Weighted clusters for the spin-1/2 Heisenberg model on the bilayer kagome lattice, J = (−1, 0.4)

Spins 1/2 sit on the infinite bilayer kagome lattice. Its 2D cell has six sites (A1 to A6), and A2(0,1) is A2 shifted by (0,1) cells. Each cell's 15 bonds form two symmetry classes:
class 1, J₁ = −1: A1–A2, A1–A2(0,1), A1–A3, A1–A3(−1,1), A2–A3, A2–A3(−1,0), A4–A5, A4–A5(−1,1), A4–A6, A4–A6(0,1), A5–A6, A5–A6(1,0) (in a layer, making separate nets)
class 2, J₂ = 0.4: A1–A4, A2–A6, A3–A5 (rungs, making dimers)
H = Σ J Sᵢ·Sⱼ counts each bond once, with ħ = 1. Bound the ground-state energy per site, e.

Bounds are rounded outwards (lower ones down, upper ones up), and a tiny safety margin can shift even round values. Gaps and percentages come from the printed numbers.

Let c₁, c₂ be the means of ⟨S·S⟩ over each class. Then e = −2c₁ + 0.2 c₂. Adding angular momenta shows −c₁ ≥ −1/4 on a bond and c₂ ≥ −3/4 on a bond. Multiplying by 2 and 0.2 and summing gives e ≥ −0.6500.

Any state bounds e from above. These repeat a unit along the given cell vectors, perhaps with commuting or disjoint gates on top, so that interval arithmetic can evaluate them on the infinite lattice.
optimized unit | repeated by | e ≤
six unentangled spins | (1,0) (0,1) | −0.55 + 10⁻⁶
six spins with 15 commuting gates exp(−iθSᶻSᶻ), one a bond, in local axes | (1,0) (0,1) | −0.555 + 10⁻⁶
two 12-site clusters | (2,0) (0,2) | −0.5561
one 12-site cluster joined by four 3-site gates | (1,0) (1,−2) | −0.5563

For Anderson's cluster bound, spread one cell's total couplings, −12 for c₁ and 1.2 for c₂, over the matching terms in a cluster, to make an operator W. Averaged over its symmetry copies, ⟨W⟩ = 6e in the ground state, so e ≥ λ/6 for its lowest eigenvalue λ. The weights can be tuned, and other terms added with weights that cancel over equivalent places, since neither changes that average. These are six of 43 clusters tried with tuned weights, each the best trade-off of bound and simplicity in its size range, except V, picked as a weaker contrast:
I, A1 with four of its five neighbours: A1, A2, A3, A2(0,1), A4
II, a class-1 bond with six of its seven neighbours: A1, A2, A3(−1,0), A3(−1,1), A1(0,−1), A2(0,1), A4, A6
III, a class-1 triangle with eight of its nine neighbours: A1, A2, A3, A4, A5, A1(1,−1), A3(−1,1), A2(1,0), A2(0,1), A1(0,−1), A3(−1,0)
IV, a class-1 triangle with its nine neighbours: A1, A2, A3, A4, A5, A6, A1(0,−1), A2(1,0), A2(0,1), A3(−1,0), A1(1,−1), A3(−1,1)
V, a class-1 hexagon with six of its twelve neighbours: A1, A3, A2(1,0), A1(1,0), A3(0,1), A2(0,1), A4, A5, A4(1,0), A5(0,1), A6(1,0), A6(0,1)
VI, A1 with its five neighbours and ten further sites: A1, A4, A2, A3, A2(0,1), A3(−1,1), A2(1,0), A3(−1,0), A3(0,1), A2(−1,1), A1(1,0), A1(−1,0), A5, A6, A6(0,1), A5(−1,1)

The table has certified lower bounds on e, with the number of free weights in brackets. The gap is from a row's best bound to the best trial state's energy, relative to that energy's magnitude, 0.5563.
cluster | sites | bonds by class | equal weights | tuned weights | added pair terms | added four-site terms | gap | seconds
I | 5 | 4+1 | −0.5839 | −0.5808 (3) | −0.5803 (5) | −0.5803 (8) | 4.3% | <0.1
II | 8 | 8+2 | −0.5758 | −0.5725 (4) | −0.5721 (6) | −0.5721 (9) | 2.8% | 0.2
III | 11 | 13+2 | −0.5743 | −0.5696 (7) | −0.5670 (20) | not run | 1.9% | 0.5
IV | 12 | 15+3 | −0.5696 | −0.5671 (3) | −0.5668 (4) | −0.5668 (22) | 1.9% | 1
V | 12 | 12+6 | −0.5733 | none free | none free | none free | 3.1% | 0.1
VI | 16 | 20+5 | −0.5681 | −0.5666 (6) | −0.5655 (22) | not run | 1.7% | 26
On VI, tuned weights close 13% of the gap from −0.5681 and added pair terms 9.3%. The 11 sites of III beat the 12 of V by 0.0063.

Number the sites of IV from 1 to 12. Each row's terms share its weight evenly.
for | terms | equal weight | mean in a ground state of that W | tuned weight
c₁ | 1–2, 1–3, 2–3 | −2.4 | 0.244 | 0.08
c₁ | 1–9, 1–12, 2–7, 2–10, 3–8, 3–11 | −4.8 | 0.245 | −7.263
c₁ | 4–5, 4–6, 5–6 | −2.4 | 0.244 | −6.486
c₁ | 7–10, 8–11, 9–12 | −2.4 | 0.250 | 1.669
c₂ | 1–4, 2–6, 3–5 | 1.2 | −0.389 | 1.2
Equal weights let c₁ be 0.244 on 4–5 but 0.250 on the equivalent 7–10. Tuning gives these two terms the weights −2.2 and 0.56, and both means become 0.247 in a mixture of the tuned W's lowest states. For total Sᶻ = 0, 1, 2, 3, 4, W's lowest levels are −3.4024, −3.4021, −3.4021, −3.4021, −3.2184, and no other sector goes below the least of them. With these rounded weights, interval Cholesky factorization proves W ≥ −3.4025, so e ≥ −0.5671.

That optimum still tells apart operators that the lattice makes equivalent. Added terms equalize the set below.
added terms | mean beforehand | weight
S·S on 1–5, 1–6, 2–4, 2–5, 3–4, 3–6 | −0.301 | −0.8
S·S on 4–9, 4–12, 5–8, 5–11, 6–7, 6–10 | −0.299 | 0.8
The five earlier weights are now 0, 0.3, −12.4, 0.1, 1.2. With this rounding, W ≥ −3.4006, so e ≥ −0.5668, a gain of 0.0003.

The best lower bound is the table's entry for VI with added pair terms, whose certificate isn't printed. So −0.5655 ≤ e ≤ −0.5563, which is 0.0063 to 0.0155 below the unentangled state's −0.55. Quantum Monte Carlo on 864 sites at temperature 1/40 gives an uncertified −0.5585 ± 0.0001, 76% of the way from the lower bound to the upper.
uncertified mean | optimum of cluster VI | best trial state | difference × coefficient in e
c₁ | 0.2470 | 0.2469 | 0.0002
c₂ | −0.3583 | −0.3124 | 0.0092
The last column adds up to 0.0094, which differs from cluster VI's gap of 0.0092 owing to rounding.

Retuning cluster IV, without added terms, at other values of J₂ gives these bounds, beside its uncertified means:
J₂ | e ≥ | c₁ | c₂
−0.2 | −0.5251 | 0.25 | 0.25
0 | −0.5001 | 0.25 | −0.05
0.2 | −0.5321 | 0.25 | −0.34
0.6 | −0.6050 | 0.24 | −0.39
0.8 | −0.6459 | 0.24 | −0.42
1.2 | −0.7366 | 0.22 | −0.48
Used as a trial state at another J₂, the original ground state has energy e + (0.5 c₂)(J₂ − 0.4), which can't be below that row's bound. Since e ≤ −0.5563, J₂ = 0.8 gives c₂ ≥ (−0.6459 + 0.5563)/0.2 ≥ −0.448 and J₂ = 0 gives c₂ ≤ (−0.5001 + 0.5563)/(−0.2) ≤ −0.281.